Sturmian bounds for HeH₅⁶⁺ as a piece of the simple cubic lattice

Nuclei 1–6, of charges 1, 2, 1, 1, 1, 1, are fixed at (0,0,1), (0,1,0), (0,1,1), (1,1,1), (2,1,1) and (2,2,1), in units of 0.6. An electron in ℝ³, at distances r₁, …, r₆ from them, has H = −½Δ − 1/r₁ − 2/r₂ − 1/r₃ − 1/r₄ − 1/r₅ − 1/r₆ in atomic units. We enclose its ground energy E.

Bounds are rounded outwards (lower ones down, upper ones up), and the ratios Mv/v up for E's lower bound and down for its upper one. Gaps and percentages of −E come from the printed bounds.

The point group is C₁, and no two sites are equivalent. The table gives the distances Rᵢⱼ, the potential of the other charges Zⱼ, and ⟨H⟩ (rounded up) in each nucleus's own 1s orbital. Distances, overlaps and matrices are shown rounded, but used unrounded.
site | to 1 | to 2 | to 3 | to 4 | to 5 | to 6 | Σ Zⱼ/Rᵢⱼ | 1s energy
1 | 0 | 0.849 | 0.6 | 0.849 | 1.34 | 1.70 | 6.54 | −4.86
2 | 0.849 | 0 | 0.6 | 0.849 | 1.34 | 1.47 | 5.45 | −6.88
3 | 0.6 | 0.6 | 0 | 0.6 | 1.2 | 1.34 | 8.25 | −5.24
4 | 0.849 | 0.849 | 0.6 | 0 | 0.6 | 0.849 | 8.05 | −5.34
5 | 1.34 | 1.34 | 1.2 | 0.6 | 0 | 0.6 | 6.40 | −4.77
6 | 1.70 | 1.47 | 1.34 | 0.849 | 0.6 | 0 | 5.54 | −4.48
Site 2 gives E ≤ −6.88, and merging all 7 units of charge gives E ≥ −24.5.

In the inner product of −½Δ + k²/2, k/rᵢ = Σₙ Pᵢₙ/n, where Pᵢₙ projects on the n² Sturmians of shell n about site i (hydrogen orbitals, all with exponent k). So H ≥ −k²/2 exactly when K = Σ ZᵢPᵢₙ/n is at most k (Birman–Schwinger). Past shell N, replacing 1/n by 1/(N+1) raises K and gives a lower bound on E, while replacing it by 0 gives an upper bound. As Σₙ Pᵢₙ = 1, either leaves a finite matrix.

For N = 1, K ≤ 3.5 + ½Σ ZᵢPᵢ₁, and that sum's nonzero eigenvalues are those of Mᵢⱼ = S(Rᵢⱼ)Zⱼ, with the overlap S(R) = (1+kR)e^(−kR). For a positive v, the top one lies between the least and greatest (Mv)ᵢ/vᵢ (Collatz–Wielandt). At k = 4.7, S(0.6) = 0.228, S(0.849) = 0.092, S(1.2) = 0.024, S(1.34) = 0.013, S(1.47) = 0.0079 and S(1.70) = 0.0031. Here are M and a v:
M | 1 | 2 | 3 | 4 | 5 | 6 | v | Mv/v
1 | 1 | 0.185 | 0.228 | 0.092 | 0.013 | 0.003 | 1 | 1.935
2 | 0.092 | 2 | 0.228 | 0.092 | 0.013 | 0.008 | 2 | 2.331
3 | 0.228 | 0.455 | 1 | 0.228 | 0.024 | 0.013 | 2 | 1.702
4 | 0.092 | 0.185 | 0.228 | 1 | 0.228 | 0.092 | 1 | 2.238
5 | 0.013 | 0.027 | 0.024 | 0.228 | 1 | 0.228 | 1 | 1.570
6 | 0.003 | 0.016 | 0.013 | 0.092 | 0.228 | 1 | 1 | 1.382
So K ≤ 3.5 + 2.331/2 ≤ 4.7, and E ≥ −11.045.
For the upper bound, K ≥ Σ ZᵢPᵢ₁. At k = 2.9, S(0.6) = 0.481, S(0.849) = 0.295, S(1.2) = 0.138, S(1.34) = 0.10, S(1.47) = 0.074 and S(1.70) = 0.043. Here are M and a v:
M | 1 | 2 | 3 | 4 | 5 | 6 | v | Mv/v
1 | 1 | 0.591 | 0.481 | 0.295 | 0.100 | 0.043 | 6 | 2.960
2 | 0.295 | 2 | 0.481 | 0.295 | 0.100 | 0.074 | 9 | 2.923
3 | 0.481 | 0.962 | 1 | 0.481 | 0.138 | 0.100 | 8 | 2.970
4 | 0.295 | 0.591 | 0.481 | 1 | 0.481 | 0.295 | 7 | 2.964
5 | 0.100 | 0.200 | 0.138 | 0.481 | 1 | 0.481 | 4 | 3.077
6 | 0.043 | 0.148 | 0.100 | 0.295 | 0.481 | 1 | 3 | 3.128
So K reaches 2.923 ≥ 2.9, and E ≤ −4.205.

More shells, with k tuned, give these bounds in interval arithmetic.
N | functions | tail 7/(N+1) | lower | upper | gap/(−E) | time
1 | 6 | 7/2 | −10.6 | −4.2 | 81% | 50 ms
2 | 30 | 7/3 | −8.46 | −6.43 | 26% | 20 ms
3 | 84 | 7/4 | −8.09 | −7.46 | 7.9% | 30 ms
4 | 180 | 7/5 | −8.01 | −7.78 | 2.9% | 50 ms
6 | 546 | 1 | −7.965 | −7.911 | 0.68% | 0.2 s
8 | 1224 | 7/9 | −7.956 | −7.933 | 0.29% | 1.7 s
9 | 1710 | 7/10 | −7.954 | −7.937 | 0.21% | 4.2 s
From N = 6 to 9 the gap falls like N^−2.9. The upper bound passes site 2's −6.88 by N = 3. An uncertified Ritz calculation in 303 Gaussians gives −7.947.

A cut only misprices the weight beyond it. Here, uncertified, are the N = 9 trial state's weights ⟨Pᵢₙ⟩ in percent, the Gaussians' ⟨1/rᵢ⟩ = −∂E/∂Zᵢ, and the same derivative of the N = 2 lower bound.
site | n=1 | 2 | 3 | 4 | 5 | n>5 | ⟨1/rᵢ⟩ | at N=2
1 | 19.0 | 44.2 | 29.4 | 3.9 | 1.5 | 2.0 | 1.41 | 1.56
2 | 47.0 | 36.8 | 13.3 | 1.7 | 0.6 | 0.6 | 1.91 | 2.49
3 | 45.1 | 44.7 | 6.9 | 1.6 | 0.6 | 1.1 | 1.90 | 2.08
4 | 36.8 | 41.5 | 16.8 | 2.2 | 1.1 | 1.6 | 1.72 | 1.72
5 | 7.8 | 23.9 | 34.1 | 21.7 | 6.0 | 6.5 | 1.04 | 1.20
6 | 3.4 | 15.3 | 31.2 | 28.9 | 11.6 | 9.6 | 0.870 | 1.12
So ⟨−½Δ⟩ ≈ −7.947 + 1.41 + 2×1.91 + 1.90 + 1.72 + 1.04 + 0.870 ≈ 2.8. Cutting only some sites from 6 shells to 2 drops the lower bound from −7.965 to −8.141 for {6} (2.2% of −E), −8.085 for {5} (1.5%), −7.996 for {1} (0.39%), −7.989 for {4} (0.30%), −7.988 for {2} (0.29%) and −7.981 for {3} (0.20%).

Taking one nucleus away, with the others fixed, releases its repulsion less the rise in E:
removed | N | new E | repulsion lost | net energy released
1 | 8 | [−6.656, −6.633] | [6.536, 6.537] | [5.215, 5.256]
2 | 12 | [−5.1064, −5.1039] | [10.898, 10.899] | [8.047, 8.069]
3 | 8 | [−6.250, −6.229] | [8.245, 8.246] | [6.520, 6.559]
4 | 8 | [−6.400, −6.372] | [8.047, 8.048] | [6.465, 6.511]
5 | 8 | [−6.993, −6.972] | [6.402, 6.403] | [5.420, 5.459]
6 | 8 | [−7.129, −7.110] | [5.540, 5.541] | [4.696, 4.733]
Losing nucleus 2 provably releases most among these.